The order of levels in a Coulomb potential with a 1/r⁴ core in three dimensions

(a) A particle in three dimensions has H = −∇² + V with V = 1/(4r⁴) − 8/r (ħ²/2m = 1). Let E(n, ℓ) be the level with n radial nodes and angular momentum ℓ ≥ 0. Place E(1, 0) among the nodeless levels E(0, ℓ).
(b) As in (a), with V = 9/r⁴ − 8/r.

Bounds are rounded outwards (lower ones down, upper ones up). Percentages come from the rounded numbers as printed.

(a) Sector ℓ = 0. Here ∇²ψ = ψ″ + 2ψ′/r, with weight r². Let ξ = P exp(−∫W dr) have one node. States that vanish at ξ's node form a subspace of codimension one, on which Barta's argument works on each side, so E(1, 0) ≥ inf U with U = Hξ/ξ = V + div W − W² + (2WP′ − ∇²P)/P and div W = W′ + 2W/r. W is chosen to cancel the pole, and primes mean d/dr. Take P = r − 1 and W = 3/2 − 1/(2r²). Then
  2WP′ − ∇²P = 3 − 2/r − 1/r² = (3/r + 1/r²)(r − 1)
  V + div W − W² = −9/4 − 5/r + 3/(2r²)
  U = −9/4 − 2/r + 5/(2r²)
  r²(U + 53/20) = 2r²/5 − 2r + 5/2 = (2/5)(r − 5/2)² ≥ 0
so E(1, 0) ≥ −53/20 = −2.65.

Take φ = r² e^(−2r) and the orthogonal χ = (r − 7/4)φ. Matrix elements are taken as (g, Hh) = ∫(g′h′ + Vgh). Averaging over the normalized φ², ⟨rⁿ⁺¹⟩/⟨rⁿ⟩ = (n + 7)/4, so ⟨1/r⁴⟩ = 32/45, ⟨1/r³⟩ = 8/15, ⟨1/r²⟩ = 8/15, ⟨1/r⟩ = 2/3, ⟨r⟩ = 7/4 and ⟨r²⟩ = 7/2. Then
  (φ, Hφ) = ⟨4 − 16/r + 4/r² + 1/(4r⁴)⟩ = 4 − 32/3 + 32/15 + 8/45 = −196/45
  (φ, Hχ) = ⟨4r − 25 + 34/r − 7/r² + 1/(4r³) − 7/(16r⁴)⟩ = 7 − 25 + 68/3 − 56/15 + 2/15 − 14/45 = 34/45
  (χ, Hχ) = ⟨4r² − 34r + 337/4 − 70/r + 25/(2r²) − 7/(8r³) + 49/(64r⁴)⟩ = 14 − 119/2 + 337/4 − 140/3 + 20/3 − 7/15 + 49/90 = −211/180
  ‖χ‖² = ⟨r² − 7r/2 + 49/16⟩ = 7/2 − 49/8 + 49/16 = 7/16
The Ritz values solve (E + 196/45)(E + 844/315) = 18496/14175, so E(0, 0) ≤ −1108/315 − √((88/105)² + 18496/14175) < −4.93 and E(1, 0) ≤ −1108/315 + √((88/105)² + 18496/14175) < −2.10.

Sector ℓ = 1, where ψ = rf(r) times a harmonic and the weight is r⁴. Take f = φ = r^(2/3) e^(−2r), so that f′/φ = 2/(3r) − 2. Averaging over the normalized φ², ⟨rⁿ⁺¹⟩/⟨rⁿ⟩ = (3n + 19)/12, so ⟨1/r⁴⟩ = 648/455, ⟨1/r²⟩ = 9/13 and ⟨1/r⟩ = 3/4. Then
  kinetic = ⟨4 − 8/(3r) + 4/(9r²)⟩ = 4 − 2 + 4/13 = 30/13
  potential = ⟨−8/r + 1/(4r⁴)⟩ = −6 + 162/455 = −2568/455
and E(0, 1) ≤ 30/13 − 2568/455 = −1518/455 < −3.33.

Sector ℓ = 2, where ψ = r²f(r) times a harmonic and the weight is r⁶. Here H ≥ inf U with U = V + div W − W² and div W = W′ + 6W/r. For W = 4/3,
  div W = 8/r and W² = 16/9
  U = 1/(4r⁴) − 16/9
  r⁴(U + 16/9) = 1/4 ≥ 0
so E(0, 2) ≥ −16/9 > −1.78.

So E(0, 1) < E(1, 0) < E(0, 2), with −2.65 ≤ E(1, 0) ≤ −2.10, a width of 17% of its numerical height above E(0, 0). Numerically (uncertified), E(1, 0) ≈ −2.172, E(0, 0) ≈ −5.418, E(0, 1) ≈ −3.377 and E(0, 2) ≈ −1.747.

(b) Sector ℓ = 0. Here ∇²ψ = ψ″ + 2ψ′/r, with weight r². Take P = r − 5/2 and W = 7/8 − 95/(32r²). Then
  2WP′ − ∇²P = 7/4 − 2/r − 95/(16r²) = (7/(4r) + 19/(8r²))(r − 5/2)
  V + div W − W² = −49/64 − 25/(4r) + 665/(128r²) + 191/(1024r⁴)
  U = −49/64 − 9/(2r) + 969/(128r²) + 191/(1024r⁴)
  r⁴(U + 23/16) = 43r⁴/64 − 9r³/2 + 969r²/128 + 191/1024 = (43/64)r²(r − 144/43)² + 195r²/5504 + 191/1024 ≥ 0
so E(1, 0) ≥ −23/16 > −1.438.

Take φ = r^(7/2) e^(−3r/2) and the orthogonal χ = (r − 10/3)φ. Averaging over the normalized φ², ⟨rⁿ⁺¹⟩/⟨rⁿ⟩ = (n + 10)/3, so ⟨1/r⁴⟩ = 3/112, ⟨1/r³⟩ = 3/56, ⟨1/r²⟩ = 1/8, ⟨1/r⟩ = 1/3, ⟨r⟩ = 10/3 and ⟨r²⟩ = 110/9. Then
  (φ, Hφ) = ⟨9/4 − 37/(2r) + 49/(4r²) + 9/r⁴⟩ = 9/4 − 37/6 + 49/32 + 27/112 = −1441/672
  (φ, Hχ) = ⟨9r/4 − 55/2 + 929/(12r) − 245/(6r²) + 9/r³ − 30/r⁴⟩ = 15/2 − 55/2 + 929/36 − 245/48 + 27/56 − 45/56 = 383/1008
  (χ, Hχ) = ⟨9r²/4 − 73r/2 + 2143/12 − 2795/(9r) + 1306/(9r²) − 60/r³ + 100/r⁴⟩ = 55/2 − 365/3 + 2143/12 − 2795/27 + 653/36 − 45/14 + 75/28 = −1133/756
  ‖χ‖² = ⟨r² − 20r/3 + 100/9⟩ = 110/9 − 200/9 + 100/9 = 10/9
The Ritz values solve (E + 1441/672)(E + 1133/840) = 146689/1128960, so E(0, 0) ≤ −11737/6720 − √((891/2240)² + 146689/1128960) < −2.283 and E(1, 0) ≤ −11737/6720 + √((891/2240)² + 146689/1128960) < −1.209.

Sector ℓ = 1, where ψ = rf(r) times a harmonic and the weight is r⁴. Take f = φ = r³ e^(−2r), so that f′/φ = 3/r − 2. Averaging over the normalized φ², ⟨rⁿ⁺¹⟩/⟨rⁿ⟩ = (n + 11)/4, so ⟨1/r⁴⟩ = 16/315, ⟨1/r²⟩ = 8/45 and ⟨1/r⟩ = 2/5. Then
  kinetic = ⟨4 − 12/r + 9/r²⟩ = 4 − 24/5 + 8/5 = 4/5
  potential = ⟨−8/r + 9/r⁴⟩ = −16/5 + 16/35 = −96/35
and E(0, 1) ≤ 4/5 − 96/35 = −68/35 < −1.942.

Sector ℓ = 3, where ψ = r³f(r) times a harmonic and the weight is r⁸. Here H ≥ inf U with U = V + div W − W² and div W = W′ + 8W/r. For W = 9/10,
  div W = 36/(5r) and W² = 81/100
  U = −81/100 − 4/(5r) + 9/r⁴
  r⁴(U + 687/700) = 6r⁴/35 − 4r³/5 + 9 = (r − 7/2)²(6r²/35 + 2r/5 + 7/10) + 17/40 ≥ 0
so E(0, 3) ≥ −687/700 > −0.982.

So E(0, 1) < E(1, 0) < E(0, 3), with −1.438 ≤ E(1, 0) ≤ −1.209, a width of 21% of its numerical height above E(0, 0). These bounds don't place E(0, 2). Numerically (uncertified), E(1, 0) ≈ −1.2290, E(0, 0) ≈ −2.3290, E(0, 1) ≈ −1.9553, E(0, 2) ≈ −1.4117 and E(0, 3) ≈ −0.9395.